The equation of state of the spinless t–V model on the kagome strip

Spinless fermions move on an infinite one-dimensional lattice with sites A, B, C, D and E in each cell. Each cell's bonds, with the far end's cell offset in brackets, are of three types:
  α (spokes): A–B, A–C, A–D, A–E, with t = 1, V = 2
  β (edges): B–D, C–E, with t = 0.5, V = 1
  γ (edges): D–B(1), E–C(1), with t = 0.5, V = 1
Coordination numbers are 4 for A, and 3 for B, C, D and E.

  H = Σ_bonds [−t T_ij + V n_i n_j],

with T_ij = c†_i c_j + h.c. and n_i = c†_i c_i. Let e(n) be the ground-state energy per site at n fermions per site. What do bounds on it prove about the chemical potential, the charge gap at n = 3/5 and phase separation?

Bounds are rounded outwards (lower ones down, upper ones up), and a tiny safety margin can shift even round values. Percentages come from the printed numbers.

Lower bounds come from Anderson's argument. In a symmetry-averaged state equivalent terms have equal means, so one cell of H − μ Σ n_i has the same mean as any cluster operator h with the same total coefficient for each type of term. That mean is at least the lowest level of h over all particle numbers. The equivalent sites are B ~ C ~ D ~ E. The coefficients are optimized on the sites A0 B0 C0 D0 E0 B1, and then on D0 E0 A1 B1 C1 D1 E1 A2 B2 C2 D2 E2 B3, in 4 s a point. Sites are named by position, so B1 is site B of cell 1. Upper bounds are from matrix-product states of bond dimension up to 56. The gap between the two is given relative to the energy that the upper bound gains over uncorrelated sites, filled at random.

At n = 3/5, with sites numbered from 1 as listed, the coefficients on six sites, at μ = 3.28, round to
  h = −0.7 T_12 − 2.13(T_13 + T_15)/2 − 1.17 T_14 − 0.23 T_24 − 0.77 T_35 − T_46 + 2.06 n_1 n_2 + 3.39(n_1 n_3 + n_1 n_5)/2 + 2.55 n_1 n_4 + 1.45 n_2 n_4 + 0.55 n_3 n_5 + 2 n_4 n_6 − 3.28 n_1 − 2.03 n_2 − 3.29(n_3 + n_5)/2 − 5.05 n_4 − 2.75 n_6.
With 0, 1, 2, … fermions the lowest levels are about 0.00, −6.08, −9.16, −9.932, −9.931, −9.929, −4.40. The proved minimum gives e ≥ [−9.9321 + 3.28 × 3]/5 ≥ −0.0185. A separate certificate, not shown, has less rounded coefficients, and its own minimum over all particle numbers gives −0.0183.

The table's other lower bounds, including all those on 13 sites, come from separate certificates that are not shown. Unless stated otherwise, what follows uses the better lower bound in each row. Each certificate holds at every density, as a line of slope μ below e(n).
n | lower bound, 6 sites | lower bound, 13 sites | upper bound | uncorrelated sites | gap | the better bound's line
1/10 | −0.2563 | −0.2514 | −0.2465 | 0.0240 | 1.8% | −0.0253 − 2.261n
1/5 | −0.4725 | −0.4530 | −0.4512 | 0.0960 | 0.33% | −0.2192 − 1.169n
3/10 | −0.5102 | −0.4694 | −0.4590 | 0.2160 | 1.5% | −0.5138 + 0.148n
2/5 | −0.4400 | −0.3988 | −0.3832 | 0.3840 | 2.0% | −0.8812 + 1.206n
1/2 | −0.2864 | −0.2337 | −0.2141 | 0.6000 | 2.4% | −1.2822 + 2.097n
3/5 | −0.0183 | 0.0137 | 0.0292 | 0.8640 | 1.9% | −1.6879 + 2.836n
4/5 | 0.6459 | 0.6472 | 0.6475 | 1.5360 | 0.034% | −4.6104 + 6.572n
Exactly, e(0) = 0 and e(1) = 2.4.

Since e is convex, its slopes on either side of n lie between those of any chords to a lower and a higher density. The best chords give:
  n = 1/10: μ ≥ (−0.2514 − 0)/0.1 ≥ −2.52 and μ ≤ (−0.4512 + 0.2514)/0.1 ≤ −1.99
  n = 1/5: μ ≥ (−0.4530 + 0.2465)/0.1 ≥ −2.07 and μ ≤ (−0.4590 + 0.4530)/0.1 ≤ −0.06
  n = 3/10: μ ≥ (−0.4694 + 0.4512)/0.1 ≥ −0.19 and μ ≤ (−0.3832 + 0.4694)/0.1 ≤ 0.87
  n = 2/5: μ ≥ (−0.3988 + 0.4590)/0.1 ≥ 0.60 and μ ≤ (−0.2141 + 0.3988)/0.1 ≤ 1.85
  n = 1/2: μ ≥ (−0.2337 + 0.3832)/0.1 ≥ 1.49 and μ ≤ (0.0292 + 0.2337)/0.1 ≤ 2.63
  n = 3/5: μ ≥ (0.0137 + 0.2141)/0.1 ≥ 2.27 and μ ≤ (0.6475 − 0.0137)/0.2 ≤ 3.17
  n = 4/5: μ ≥ (0.6472 − 0.0292)/0.2 ≥ 3.09 and μ ≤ (2.4 − 0.6472)/0.2 ≤ 8.77
The charge gap at n = 3/5, the jump of the slope, is at most 3.17 − 2.27 = 0.9. Chords cannot show that it is positive.

If two densities coexist, e is linear between them. That rules out these pairs, and any that enclose them:
  0 and 1/5: mixed with weights 1/2 and 1/2, they have energy at least −0.2265, but e(1/10) ≤ −0.2465;
  1/10 and 3/10: mixed with weights 1/2 and 1/2, they have energy at least −0.3604, but e(1/5) ≤ −0.4512;
  1/5 and 2/5: mixed with weights 1/2 and 1/2, they have energy at least −0.4259, but e(3/10) ≤ −0.4590;
  3/10 and 1/2: mixed with weights 1/2 and 1/2, they have energy at least −0.3516, but e(2/5) ≤ −0.3832;
  2/5 and 3/5: mixed with weights 1/2 and 1/2, they have energy at least −0.1926, but e(1/2) ≤ −0.2141;
  1/2 and 4/5: mixed with weights 2/3 and 1/3, they have energy at least 0.0599, but e(3/5) ≤ 0.0292;
  3/5 and 1: mixed with weights 1/2 and 1/2, they have energy at least 1.2068, but e(4/5) ≤ 0.6475.

At a given μ the density minimizes e − μn. A line a + sn and a trial value Φ of e − μn then require a + (s − μ)n ≤ Φ.
  At μ = −0.5 the state with n = 1/5 reaches −0.3512, so n ≥ (−0.3512 + 0.2192)/(−1.169 + 0.5) ≥ 0.19 and n ≤ (−0.3512 + 0.5138)/(0.148 + 0.5) ≤ 0.26.
  At μ = 1.5 the state with n = 2/5 reaches −0.9832, so n ≥ (−0.9832 + 0.5138)/(0.148 − 1.5) ≥ 0.34 and n ≤ (−0.9832 + 1.2822)/(2.097 − 1.5) ≤ 0.51.
  At μ = 3 the state with n = 3/5 reaches −1.7708, so n ≥ (−1.7708 + 1.2822)/(2.097 − 3) ≥ 0.54 and n ≤ (−1.7708 + 4.6104)/(6.572 − 3) ≤ 0.80.
  At μ = 5 the state with n = 4/5 reaches −3.3525, so n ≥ (−3.3525 + 1.6879)/(2.836 − 5) ≥ 0.76 and n ≤ (−3.3525 + 4.6104)/(6.572 − 5) ≤ 0.81.